Low levels of a potential that changes its power, bounded by tangent power laws

In the continuum in three dimensions, H = −∇² + V(r) (ħ = 1, mass ½), with V(r) = 4(1 + r²)^(3/2). A level (n,ℓ) has n radial nodes and angular momentum ℓ. Bound (0,0), (0,1), (1,0), (1,1), (0,3), (1,2), (2,1), (1,3) and (3,0), with errors relative to each level's kinetic energy.

Bounds are rounded outwards (lower ones down, upper ones up). Errors and gaps come from the printed numbers.

Here V′ = 12r√(1 + r²) is positive, and V″ = 12(1 + 2r²)/√(1 + r²). If V is a convex function of h(r), each tangent c + a h lies below V and bounds every level from below, by min–max. Concavity gives upper bounds. Any contact radius t is valid. The tables round the best t, and give the tangent's a and c, the level in the potential a h, and the bound that results. Errors are measured from the middle of the node count's intervals, in the last table.

For h = r², rV″ − V′ = 12r³/√(1 + r²) is positive, so V is convex in h. Then a = 6√(1 + t²) and c = 2(2 − t²)√(1 + t²). The oscillator gives E ≥ c + M√a, with M = 4n + 2ℓ + 3. This is best where t³V′ = 12t⁴√(1 + t²) equals 0.5M².
level | M | t | a | c | level of a h | lower | error
(0,0) | 3 | 0.74 | 7.4642 | 3.6136 | 8.1962 | 11.80 | 5.3%
(0,1) | 5 | 0.93 | 8.1937 | 3.100 | 14.312 | 17.41 | 4.1%
(1,0) | 7 | 1.08 | 8.8312 | 2.454 | 20.802 | 23.25 | 6.6%
(1,1) | 9 | 1.21 | 9.4185 | 1.682 | 27.621 | 29.30 | 6.5%
(0,3) | 9 | 1.21 | 9.4185 | 1.682 | 27.621 | 29.30 | 3.0%
(1,2) | 11 | 1.32 | 9.936 | 0.85 | 34.67 | 35.5 | 6.3%
(2,1) | 13 | 1.42 | 10.421 | −0.06 | 41.97 | 41.9 | 7.6%
(1,3) | 13 | 1.42 | 10.421 | −0.06 | 41.97 | 41.9 | 5.8%
(3,0) | 15 | 1.51 | 10.87 | −1.01 | 49.45 | 48.4 | 8.4%

For h = r³, rV″ − 2V′ = −12r/√(1 + r²) is negative, so V is concave in h. Then a = 4√(1 + t²)/t and c = 4√(1 + t²). By scaling, E ≤ c + ε a^(2/5), where ε is a node-count bound for −∇² + r³.
level | ε | t | a | c | level of a h | upper | error
(0,0) | 3.4506 | 0.76 | 6.611 | 5.024 | 7.345 | 12.37 | 8.1%
(0,1) | 6.1919 | 0.95 | 5.8076 | 5.517 | 12.515 | 18.04 | 4.4%
(1,0) | 9.5221 | 1.12 | 5.3624 | 6.006 | 18.641 | 24.65 | 6.1%
(1,1) | 12.759 | 1.24 | 5.1387 | 6.372 | 24.556 | 30.93 | 4.8%
(0,3) | 12.274 | 1.22 | 5.1720 | 6.310 | 23.684 | 30.00 | 2.0%
(1,2) | 16.098 | 1.35 | 4.9779 | 6.720 | 30.591 | 37.32 | 3.8%
(2,1) | 19.918 | 1.46 | 4.8483 | 7.079 | 37.453 | 44.54 | 4.3%
(1,3) | 19.536 | 1.45 | 4.8590 | 7.046 | 36.767 | 43.82 | 3.0%
(3,0) | 23.746 | 1.55 | 4.7602 | 7.378 | 44.324 | 51.8 | 4.5%

A validated node count gives the true levels. They are shown with the gap between the best bounds above, the uncertified kinetic energy and mean radius, and the local power 1 + rV″/V′ there:
level | E between | envelope gap | ⟨T⟩ | ⟨r⟩ | power
(0,0) | 12.025 and 12.026 | 13% | 4.27 | 0.671 | 2.31
(0,1) | 17.714 and 17.715 | 8.5% | 7.40 | 0.877 | 2.43
(1,0) | 23.977 and 23.978 | 13% | 11.0 | 0.952 | 2.48
(1,1) | 30.240 and 30.241 | 11% | 14.5 | 1.09 | 2.54
(0,3) | 29.723 and 29.724 | 5.0% | 14.1 | 1.17 | 2.58
(1,2) | 36.637 and 36.638 | 10% | 18.1 | 1.21 | 2.59
(2,1) | 43.595 and 43.596 | 12% | 22.2 | 1.25 | 2.61
(1,3) | 43.162 and 43.163 | 8.8% | 21.9 | 1.31 | 2.63
(3,0) | 50.60 and 50.61 | 13% | 26.3 | 1.31 | 2.63

Of the eight steps between these levels in order of energy, the envelopes prove (0,0) < (0,1), (0,1) < (1,0), (1,0) < (0,3), (1,1) < (1,2), (1,2) < (1,3) and (2,1) < (3,0). Convexity in r² itself (Baumgartner–Grosse–Martin) puts (1,1) above (0,3) and (2,1) above (1,3), in fact by 0.52 and 0.43.